Onsager's bound for 120 ions in a round harmonic trap

120 classical point ions move in three dimensions: 50 of kind A (charge q = 3, stiffness s = 1), 50 of kind B (charge q = 1, stiffness s = 4) and 20 of kind C (charge q = 1, stiffness s = 8). A pair at distance r has the energy qq′/r, and the trap gives each particle qsρ²/2, where ρ is its distance from the centre. A charge 10 of the same sign is fixed at the centre. Enclose the lowest energy E₀.

Bounds are rounded outwards (lower ones down, upper ones up). Percentage gaps come from the printed bounds.

Onsager's idea is to smear each charge over a ball of radius a. By Newton's theorem that can only lower the repulsions, and it adds the self-energy 3q²/(5a). The result is a charged fluid, whose energy is convex in its density, so it can't lie below the fluid's equilibrium.

The fluid. A layer that encloses the charge y balances at ρ³ = y/s, and adds (3/2)(sy²)^(1/3) per unit charge, whose integral is 0.9(sy⁵)^(1/3). Stiffer kinds lie inside, with empty gaps between them.
kind | y | ρ | energy
C | 10 to 30 | 1.077 to 1.554 | 437.8
B | 30 to 80 | 1.957 to 2.714 | 1708.2
A | 80 to 230 | 4.309 to 6.127 | 6433.8
The total is 8579.8.

Smearing also raises a particle's trap energy by (3/10)qsa². The two costs are least at a³ = q/s, when the ball has the fluid's density, and then total 0.9q²/a. The table uses the unrounded a.
kind | a | cost each | cost in all
A | 1.4422 | 5.61623 | 280.8
B | 0.63 | 1.42866 | 71.4
C | 0.5 | 1.8 | 36.0
Subtracting 388.2 gives E₀ ≥ 8191.6.

The best of 111 numerical descents gives 8191.6 ≤ E₀ ≤ 8206.3. Its particles lie at these ρ:
kind | fluid | crystal | 2a | median distance to the nearest particle of any kind
A | 4.31–6.13 | 50 at 5.23–5.24 | 2.88 | 2.64
B | 1.96–2.71 | 50 at 2.32–2.36 | 1.26 | 1.16
C | 1.08–1.55 | 20 at 1.30 | 1.00 | 1.02

Overlapping balls account for 0.2% of the gap (uncertified, from unrounded values): 96 AA pairs within 2.88, the closest at 2.59 (0.2%); 88 BB pairs within 1.26, the closest at 1.14 (under 0.1%) and 13 BC pairs within 1.13, the closest at 1.06 (under 0.1%). The rest is the smeared crystal's energy above the fluid's. Relative to the correlation energy, 373.5, by which the crystal undercuts the 8579.8 of the fluid, the gap is 3.9%. Other shapes, each at its best size, do no better:
smearing | lower bound | gap
hollow spheres | 8172.2 | 9.1%
Gaussian clouds | 8178.4 | 7.5%
balls of one radius, 1.006 | 8114.8 | 24%

By the virial theorem the trap holds a third of E₀, so in any ground state its energy is between 2730.5 and 2735.5.